Quantum Max Cut on a graph with 6 vertices and 9 edges, with weights

On 6 qubits, hᵢⱼ = (1 − SWAPᵢⱼ)/2 projects on a singlet. Bound the top eigenvalue λ of Σ w hᵢⱼ over the 9 edges:
w = 2 on 1–2, 1–4, 2–3, 2–5, 3–4, 4–5
w = 1 on 2–6, 4–6, 5–6

Bounds are rounded outwards (lower ones down, upper ones up). Percentages come from the printed bounds, and the share of λ that the matching achieves is rounded down.

Any state's score bounds λ from below. A maximum cut, {1,3,5,6} | {2,4}, misses 5–6, and scores 14/2 as a product state. Singlets on the matching 1–2, 3–4, 5–6 leave 1/4 on the other edges, and score 5 + 10/4 = 7.5.

From above, a star of d edges has Σh ≤ (d+1)/2, so the positive parts of 2⟨h⟩ − 1 form a fractional matching. Its dual, yᵢ + yⱼ ≥ w with y = 2 on {2,4} and 1 on {5} (0 elsewhere), gives λ ≤ (15 + 5)/2 = 10.

Squares of Hermitian operators are nonnegative, and expand by h² = h and {hᵢⱼ, hᵢₖ} = (hᵢⱼ + hᵢₖ − hⱼₖ)/2. Images are under the 4 symmetries generated by (2 4) and (1 3).
  (8 − 4(h₁₂ + h₂₃) − 3h₂₅ − h₂₆)² = 64 − 32(h₁₂ + h₂₃) − 25.5h₂₅ − 9.5h₂₆ − 8h₁₃ − 6(h₁₅ + h₃₅) − 2(h₁₆ + h₃₆) − 1.5h₅₆, weight 12, 2 images
  (3 − 2(h₂₅ + h₂₆ + h₅₆))² = 9 − 6(h₂₅ + h₂₆ + h₅₆), weight 13, 2 images
The weighted sum is ≥ 0, with constant 2×12×64 + 2×13×9 = 1770. Dropping non-edges, each coefficient of −h should reach 192w:
  1–2, 1–4, 2–3, 3–4: 12×32 = 384
  2–5, 4–5: 12×25.5 + 13×6 = 384
  2–6, 4–6: 12×9.5 + 13×6 = 192
  5–6: 2×12×1.5 + 2×13×6 = 192
So λ ≤ 1770/192 < 9.2188.

Diagonalization certifies 8.88024 ≤ λ ≤ 8.88025. Measured from the lower end, the stars are 13% off and these squares 3.8%. At level k of a hierarchy, a semidefinite program finds the best sum of squares of degree-k polynomials in Paulis or swaps:
  Pauli level 1 (8 moments): λ ≤ 13.5001, 52% off
  swap level 1 (25 moments): λ ≤ 8.8889, 0.098% off
  Pauli level 2 (25 moments): λ ≤ 8.8836, 0.038% off
  swap level 2 (31 moments, 0.1 s): λ ≤ 8.88025, <0.001% off

Uncertified ⟨h⟩ at swap level 1 (in brackets, the top eigenstate), for one edge of each symmetry class: 0.66 (0.65) on 1–2, 0.65 (0.67) on 2–5, 0.43 (0.48) on 2–6, 0.16 (0.04) on 5–6.

Total spin 3 scores 0. For each lower total spin S, the top eigenvalue, and its bound from swap level 1 with ⟨hS²⟩ = S(S+1)⟨h⟩ imposed:
  S = 2, irrep [5,1], dimension 6 − 1 = 5: x/2 ≈ 5.414, where x² − 16x + 56 = 0; bound 5.415
  S = 1, irrep [4,2], dimension 15 − 6 = 9: x/2 ≈ 8.880, where x³ − 35x² + 376x − 1240 = 0; bound 8.881
  S = 0, irrep [3,3], dimension 20 − 15 = 5: x/2 ≈ 8.781, where x² − 31x + 236 = 0; bound 8.781
Only S = 1 has a bound reaching λ.

By the printed squares alone, the matching achieves 7.5/9.2188 ≥ 81.3% of λ.